Two-electron density-matrix bounds for HBC⁻ with C–B–H at 135°, (5e, 5o)

The model geometry is linear, with these bond lengths in Å: B–C 1.40; B–H 1.21. From there the angle C–B–H is set to 135°. H is the Coulomb Hamiltonian of 5 electrons in the 5 natural orbitals of a ²A′ CASSCF/cc-pVDZ solution, with 4 inner orbitals (4 a′) kept full. This finite model is defined by its integrals in double precision, and its lower bounds say nothing about the continuum.

Orbitals (Cs labels; main atomic weights):
1 (a″): π(B–C); C 2p 54%, B 2p 45%
2 (a′): mixed; C 2p 50%, B 2p 25%
3 (a′): on C; C 2p 71%, B 2p 17%
4 (a′): in-plane π*(B–C); C 2p 48%, B 2p 38%
5 (a″): π*(B–C); B 2p 53%, C 2p 45%

The determinant Φ with occupations |22100⟩ and unpaired spins up lies at −62.9285 hartree. E is H's lowest doublet eigenvalue, in millihartree (mEh) from there, and −E will be called the correlation energy. How closely does each positivity condition bound E, and what does it forbid?

Energy bounds are rounded outwards (lower ones down, upper ones up). The gaps and percentages that follow come from the printed numbers, and are rounded down where marked ≥.

⟨H⟩ is linear in the one- and two-electron density matrices (the moments), so its minimum under conditions that every state obeys is a lower bound, here certified in interval arithmetic. The minimizing moments are called the optimum. With annihilators a, occupations n = a†a and their total N, ⟨B†B⟩ ≥ 0 for any linear combination B of monomials aa (D), a†a† (Q) or a†a (G). For aaa (T1) or a†aa (T2), the three-electron terms cancel in ⟨B†B + BB†⟩ ≥ 0. With S_z = S = 1/2, the sum rules are ⟨X(N↑ − 3)⟩ = ⟨X(N↓ − 2)⟩ = ⟨XS₊⟩ = 0 for X = 1 or a†a. They fix 3 ↑↑, 6 ↑↓ and 1 ↓↓ electron pairs, and 1, 6 and 3 hole pairs. The 249 distinct moments fill blocks of these sizes.
operators | A′ | A″
D, Q, ΔS_z = 0 | 13 | 12
D, Q, ΔS_z = ±1 | 4 | 6
G, ΔS_z = 0 | 26 | 24
G, ΔS_z = ±1 | 13 | 12
T1, ΔS_z = ±1/2 | 24 | 26
T1, ΔS_z = ±3/2 | 4 | 6
T2, ΔS_z = ±1/2 | 87 | 88
T2, ΔS_z = ±3/2 | 24 | 26

H couples Φ by V = 120 mEh to a function with occupations |20120⟩ that lies Δ = 550 above it, so those two alone reach about Δ/2 − √(V² + Δ²/4) = −25. Full CI (39 ²A′ functions) gives a state Ψ with the leading weights |22100⟩ 0.894, |20120⟩ 0.029, |11111⟩ 0.022, |02102⟩ 0.020, |20210⟩ 0.0086, |11201⟩ 0.0067 and occupations 1.913, 1.880, 1.009, 0.108, 0.090. Ψ proves E ≤ −77.737 and is numerically exact, so a lower bound's gap to that is its own slack. Among cheaper upper bounds, CISD (24 functions) gives −73.0 and CISDT (36 functions) gives −73.7, with excitations counted by orbital occupations.

In the ladder, Pauli caps each spin orbital at one electron. An eigenvalue is the least value of a condition's mean square over B with coefficients of norm 1, and the last column has those below −10⁻⁵ of the next two conditions, at each optimum.
conditions | E ≥ | gap | gap over −E | seconds | eigenvalues
D | −639 | 561.263 | 722% | 0.05 | Q −1.5, G −3.8
D+Pauli | −559 | 481.263 | 619% | 0.05 | Q −0.99, G −2.5
DQ | −269.3 | 191.563 | 246% | 0.06 | G −0.66, T1 −0.32
DG | −85.96 | 8.223 | 11% | 0.1 | Q −0.032, T1 −0.030
DQG | −83.63 | 5.893 | 7.6% | 0.1 | T1 −0.019, T2 −0.027
DQG+T1 | −79.74 | 2.003 | 2.6% | 0.2 | T2 −0.0028
DQG+T2 | −78.432 | 0.695 | 0.89% | 0.8 | T1 −0.00015
DQG+T1+T2 | −78.426 | 0.689 | 0.89% | 0.9 | –

D alone lets orbital 2 [mixed] hold 2.34 electrons, and Pauli closes 14% of the D gap.

The D+Pauli optimum violates Q, for example on orbitals 2 [mixed] and 3 [on C]. Take B₁ = a†₂↑a†₂↓ and B₂ = a†₃↑a†₃↓.
rounded mean of | Ψ | D+Pauli
B₁†B₁ = (1−n₂↑)(1−n₂↓) = 1 − n₂↑ − n₂↓ + n₂↑n₂↓ | 0.044 | 0.455
B₂†B₂ = (1−n₃↑)(1−n₃↓) = 1 − n₃↑ − n₃↓ + n₃↑n₃↓ | 0.007 | 0.246
B₁†B₂ = a₂↓a₂↑a†₃↑a†₃↓ = a†₃↑a†₃↓a₂↓a₂↑ | −0.002 | −0.955
In the last column the cross term's size exceeds the Cauchy–Schwarz limit √(0.455×0.246) = 0.335. For B = B₁ + B₂, ⟨B†B⟩ = 0.455 + 0.246 − 2×0.955 = −1.209, against 0.047 in Ψ. In all, Q closes 60% of the D+Pauli gap. Imposing this 2×2 block alone gives E ≥ −526, or 11% of the gain from Q. All of Q on these 2 orbitals gives E ≥ −481, or 27% of that gain.

The DQ optimum violates G, for example on orbitals 1 [π(B–C)], 2 [mixed], 4 [in-plane π*(B–C)] and 5 [π*(B–C)]. Take B₁ = a†₅↓a₁↓, B₂ = a†₁↑a₅↑ and B₃ = a†₂↑a₄↑.
rounded mean of | Ψ | DQ
B₁†B₁ = n₁↓(1−n₅↓) = n₁↓ − n₁↓n₅↓ | 0.951 | 0.815
B₂†B₂ = (1−n₁↑)n₅↑ = n₅↑ − n₁↑n₅↑ | 0.039 | 0.167
B₃†B₃ = (1−n₂↑)n₄↑ = n₄↑ − n₂↑n₄↑ | 0.051 | 0.147
B₁†B₂ = a†₁↓a₅↓a†₁↑a₅↑ = a†₁↑a†₁↓a₅↓a₅↑ | −0.148 | −0.372
B₁†B₃ = a†₁↓a₅↓a†₂↑a₄↑ = −a†₁↓a†₂↑a₅↓a₄↑ | 0.086 | 0.339
B₂†B₃ = a†₅↑a₁↑a†₂↑a₄↑ = −a†₂↑a†₅↑a₄↑a₁↑ | −0.032 | 0.000
For B = B₁ + B₂ − B₃, the last column gives ⟨B†B⟩ = 0.815 + 0.167 + 0.147 − 2×0.372 − 2×0.339 − 2×0.000 = −0.293, against 0.637 in Ψ. In all, G closes 97% of the DQ gap. Imposing this 3×3 block alone gives E ≥ −261.8, or 4.0% of the gain from G. All of G on these 4 orbitals gives E ≥ −169.9, or 54% of that gain.

The DG optimum violates Q, for example on orbitals 1 [π(B–C)], 2 [mixed], 4 [in-plane π*(B–C)] and 5 [π*(B–C)]. Take B₁ = a†₂↑a†₄↑ and B₂ = a†₁↑a†₅↑.
rounded mean of | Ψ | DG
B₁†B₁ = (1−n₂↑)(1−n₄↑) = 1 − n₂↑ − n₄↑ + n₂↑n₄↑ | 0.006 | 0.001
B₂†B₂ = (1−n₁↑)(1−n₅↑) = 1 − n₁↑ − n₅↑ + n₁↑n₅↑ | 0.003 | 0.000
B₁†B₂ = a₄↑a₂↑a†₁↑a†₅↑ = a†₁↑a†₅↑a₄↑a₂↑ | 0.003 | 0.005
In the last column B₂ has a mean square of about zero, which by Cauchy–Schwarz leaves no room for such a cross term. For B = B₁ − B₂, ⟨B†B⟩ = 0.001 + 0.000 − 2×0.005 = −0.009, against 0.003 in Ψ. In all, Q closes 28% of the DG gap. Imposing this 2×2 block alone gives E ≥ −85.81, or 6.4% of the gain from Q. All of Q on these 4 orbitals gives E ≥ −84.88, or 46% of that gain.

The DQG optimum violates T1, for example on orbitals 1 [π(B–C)] and 5 [π*(B–C)]. For B = a₅↑a₁↓a₁↑ (braces are anticommutators), {B†, B} = n₁↑n₁↓n₅↑ + (1−n₁↑)(1−n₁↓)(1−n₅↑) = 1 − n₁↑ − n₁↓ − n₅↑ + n₁↑n₁↓ + n₁↑n₅↑ + n₁↓n₅↑ has the mean 0.003 in Ψ, but −0.006 in that optimum. In all, T1 closes 66% of the DQG gap. Imposing this inequality alone gives E ≥ −83.54, or 2.3% of the gain from T1. All of T1 on these 2 orbitals gives E ≥ −83.53, or 2.6% of that gain.

The DQG optimum violates T2, for example on orbitals 1 [π(B–C)], 2 [mixed], 4 [in-plane π*(B–C)] and 5 [π*(B–C)]. Take B₁ = a†₂↑a₁↓a₁↑ and B₂ = a†₄↑a₅↑a₁↓.
rounded mean of | Ψ | DQG
{B₁†, B₁} = n₁↑n₁↓(1−n₂↑) + (1−n₁↑)(1−n₁↓)n₂↑ = n₂↑ + n₁↑n₁↓ − n₁↑n₂↑ − n₁↓n₂↑ | 0.062 | 0.057
{B₂†, B₂} = n₁↓(1−n₄↑)n₅↑ + (1−n₁↓)n₄↑(1−n₅↑) | 0.024 | 0.017
{B₁†, B₂} = −[n₁↓ + (1−n₁↓)]a†₁↑a†₄↑a₅↑a₂↑ = −a†₁↑a†₄↑a₅↑a₂↑ | −0.032 | −0.040
In the last column the cross term's size exceeds the Cauchy–Schwarz limit √(0.057×0.017) = 0.031. For B = B₁ + 2B₂, ⟨B†B + BB†⟩ = 0.057 + 4×0.017 − 4×0.040 = −0.035, against 0.030 in Ψ. In all, T2 closes 88% of the DQG gap. Imposing this 2×2 block alone gives E ≥ −83.56, or 1.3% of the gain from T2. All of T2 on these 4 orbitals gives E ≥ −81.51, or 41% of that gain.

The DQG+T1 optimum violates T2, for example on orbitals 1 [π(B–C)], 4 [in-plane π*(B–C)] and 5 [π*(B–C)]. Take B₁ = a†₁↓a₅↑a₄↑, B₂ = a†₅↓a₄↑a₁↑, B₃ = a†₁↓a₄↑a₁↑ and B₄ = a†₅↓a₅↑a₄↑.
rounded mean of | Ψ | DQG+T1
{B₁†, B₁} = (1−n₁↓)n₄↑n₅↑ + n₁↓(1−n₄↑)(1−n₅↑) = n₁↓ − n₁↓n₄↑ − n₁↓n₅↑ + n₄↑n₅↑ | 0.89826 | 0.88695
{B₂†, B₂} = n₁↑n₄↑(1−n₅↓) + (1−n₁↑)(1−n₄↑)n₅↓ | 0.06258 | 0.06613
{B₃†, B₃} = n₁↑(1−n₁↓)n₄↑ + (1−n₁↑)n₁↓(1−n₄↑) | 0.02170 | 0.02520
{B₄†, B₄} = n₄↑n₅↑(1−n₅↓) + (1−n₄↑)(1−n₅↑)n₅↓ | 0.00597 | 0.00681
{B₁†, B₂} = [n₄↑ + (1−n₄↑)]a†₅↑a†₅↓a₁↓a₁↑ = a†₅↑a†₅↓a₁↓a₁↑ | −0.14779 | −0.15042
{B₁†, B₃} = −[(1−n₁↓)n₄↑ − n₁↓(1−n₄↑)]a†₅↑a₁↑ = (n₁↓ − n₄↑)a†₅↑a₁↑ | 0.02625 | 0.02751
{B₁†, B₄} = −[n₄↑n₅↑ − (1−n₄↑)(1−n₅↑)]a†₅↓a₁↓ = (1 − n₄↑ − n₅↑)a†₅↓a₁↓ | −0.02751 | −0.02916
{B₂†, B₃} = −[n₁↑n₄↑ − (1−n₁↑)(1−n₄↑)]a†₁↓a₅↓ = (1 − n₁↑ − n₄↑)a†₁↓a₅↓ | −0.00372 | −0.00401
{B₂†, B₄} = −[n₄↑(1−n₅↓) − (1−n₄↑)n₅↓]a†₁↑a₅↑ = −(n₄↑ − n₅↓)a†₁↑a₅↑ | 0.00052 | 0.00102
{B₃†, B₄} = −[n₄↑ + (1−n₄↑)]a†₁↑a†₅↓a₅↑a₁↓ = −a†₁↑a†₅↓a₅↑a₁↓ | 0.00851 | 0.01084
For B = B₁ + 2B₂ − 7B₃ + 15B₄, the last column gives ⟨B†B + BB†⟩ = 0.88695 + 4×0.06613 + 49×0.02520 + 225×0.00681 − 4×0.15042 − 14×0.02751 − 30×0.02916 + 28×0.00401 + 60×0.00102 − 210×0.01084 = −0.04602, against 0.11943 in Ψ. In all, T2 closes 66% of the DQG+T1 gap. Imposing this 4×4 block alone gains next to nothing. All of T2 on these 3 orbitals gains next to nothing.

The optima's moments, here and above, are uncertified. In this selection, n with no arrow counts both spins, and S is an orbital's spin.
rounded mean of | Ψ | DQG+T1+T2 | DQG+T1 | DQG | DQ
n₁ | 1.913 | 1.908 | 1.904 | 1.866 | 1.649
n₂ | 1.880 | 1.879 | 1.874 | 1.861 | 1.667
n₃ | 1.009 | 1.011 | 1.015 | 1.047 | 1.035
n₄ | 0.108 | 0.109 | 0.112 | 0.124 | 0.310
n₅ | 0.090 | 0.093 | 0.095 | 0.102 | 0.339
a†₄↑a†₄↓a₂↓a₂↑ | −0.170 | −0.169 | −0.172 | −0.181 | −0.318
a†₅↑a†₅↓a₁↓a₁↑ | −0.148 | −0.151 | −0.150 | −0.155 | −0.372
a†₅↑a†₅↓a₂↓a₂↑ | −0.045 | −0.043 | −0.047 | −0.070 | −0.070
S₁·S₂ | −0.016 | −0.016 | −0.016 | −0.017 | 0.004
S₁·S₅ | −0.013 | −0.013 | −0.016 | −0.011 | 0.002

So −78.426 ≤ E ≤ −77.737. CISD provably holds at least 73.0/83.63 ≥ 87.2% of the correlation energy by DQG, and 73.0/78.426 ≥ 93.0% by DQG+T1+T2.